Eight impenetrable particles of unequal masses

Point particles of masses 3, 6, 2, 3, 2, 3, 3 and 6 keep that order in a hard box of length 1. H = −Σ(1/mᵢ)∂ᵢ², and ψ vanishes at every contact, so this is a billiard in an 8-simplex. Bound its ground energy E, in units of π².

Bounds are rounded outwards (lower ones down, upper ones up). Percentages come from the printed bounds.

Equal masses m are free fermions with E = 204/m, and adding mass lowers E, so 34 ≤ E ≤ 102.

Let s₀, …, s₈ be the gaps. Their product φ is positive, and its local energy Hφ/φ, whose minimum is a lower bound (Barta), is 2/(3s₀s₁) + 1/(3s₁s₂) + 1/(s₂s₃) + 2/(3s₃s₄) + 1/(s₄s₅) + 2/(3s₅s₆) + 2/(3s₆s₇) + 1/(3s₇s₈). Apply AM–GM with the weights (8, 3, 8, 5, 7, 5, 6, 6)/48. The resulting monomial is least at s = (8, 11, 11, 13, 12, 12, 11, 12, 6)/96, so π²E ≥ 8×48³/(6⁶·8⁸·11³³·12³⁶·13¹³·14⁷·15¹⁰·16⁸·18⁹·24⁸·36⁶)^(1/48), or E ≥ 40.26.

Dropping the kinetic energy of every (k + 1)-th particle turns it into a wall that may stand anywhere. A block between walls costs e/length², and by Hölder the blocks together cost at least (Σ∛e)³. Unequal blocks are triangles and tetrahedra, certified by finite elements. Their e and all cube roots are rounded down.

k | frozen particles | blocks' masses and e | cost
1 | 1, 3, 5, 7 | (6) 1/6; (3) 1/3; (3) 1/3; (6) 1/6 | (0.550 + 0.693 + 0.693 + 0.550)³ ≥ 15.36
1 | 2, 4, 6, 8 | (3) 1/3; (2) 1/2; (2) 1/2; (3) 1/3 | (0.693 + 0.793 + 0.793 + 0.693)³ ≥ 26.25
2 | 1, 4, 7 | (6, 2) 1.555; (2, 3) 2.062; (6) 1/6 | (1.158 + 1.272 + 0.550)³ ≥ 26.46
2 | 2, 5, 8 | (3) 1/3; (2, 3) 2.062; (3, 3) 5/3 | (0.693 + 1.272 + 1.185)³ ≥ 31.25
2 | 3, 6 | (3, 6) 1.214; (3, 2) 2.062; (3, 6) 1.214 | (1.066 + 1.272 + 1.066)³ ≥ 39.44
3 | 1, 5 | (6, 2, 3) 4.358; (3, 3, 6) 3.752 | (1.633 + 1.553)³ ≥ 32.33
3 | 2, 6 | (3) 1/3; (2, 3, 2) 6.265; (3, 6) 1.214 | (0.693 + 1.843 + 1.066)³ ≥ 46.73
3 | 3, 7 | (3, 6) 1.214; (3, 2, 3) 5.325; (6) 1/6 | (1.066 + 1.746 + 0.550)³ ≥ 38.00
3 | 4, 8 | (3, 6, 2) 4.622; (2, 3, 3) 5.427 | (1.665 + 1.757)³ ≥ 40.07

Each particle moves in k of its k + 1 rows, so E ≥ 15.36 + 26.25 ≥ 41.61, E ≥ (26.46 + 31.25 + 39.44)/2 ≥ 48.57 and E ≥ (32.33 + 46.73 + 38.00 + 40.07)/3 ≥ 52.37. From above, try Πsᵃ, with a power a for each gap.

gap | adjacent Σ1/m | a | Σ(1/m)/(2a − 1) | mean s
s₀ | 1/3 | 5/4 | 2/9 | 3.5/36 = 0.097
s₁ | 1/3 + 1/6 = 1/2 | 3/2 | 1/4 | 4/36 = 0.111
s₂ | 1/6 + 1/2 = 2/3 | 3/2 | 1/3 | 4/36 = 0.111
s₃ | 1/2 + 1/3 = 5/6 | 7/4 | 1/3 | 4.5/36 = 0.125
s₄ | 1/3 + 1/2 = 5/6 | 7/4 | 1/3 | 4.5/36 = 0.125
s₅ | 1/2 + 1/3 = 5/6 | 7/4 | 1/3 | 4.5/36 = 0.125
s₆ | 1/3 + 1/3 = 2/3 | 3/2 | 1/3 | 4/36 = 0.111
s₇ | 1/3 + 1/6 = 1/2 | 3/2 | 1/4 | 4/36 = 0.111
s₈ | 1/6 | 1 | 1/6 | 3/36 = 0.083

With Σ(2a + 1) = 36 and the fourth column's sum, Dirichlet's integral gives π²E ≤ 35×34×(23/9)/4. A polynomial factor improves on it:

degree | terms | E ≤ | excess over 52.37 | time
0 | 1 | 77.04 | 47% | 5 ms
1 | 9 | 76.43 | 46% | 5 ms
2 | 45 | 71.01 | 36% | 7 ms
3 | 165 | 69.32 | 32% | 30 ms

So 52.37 ≤ E ≤ 69.32, where the lower bound is that of k = 3. The last trial state has the mean gaps (0.092, 0.106, 0.117, 0.128, 0.129, 0.128, 0.117, 0.107, 0.076).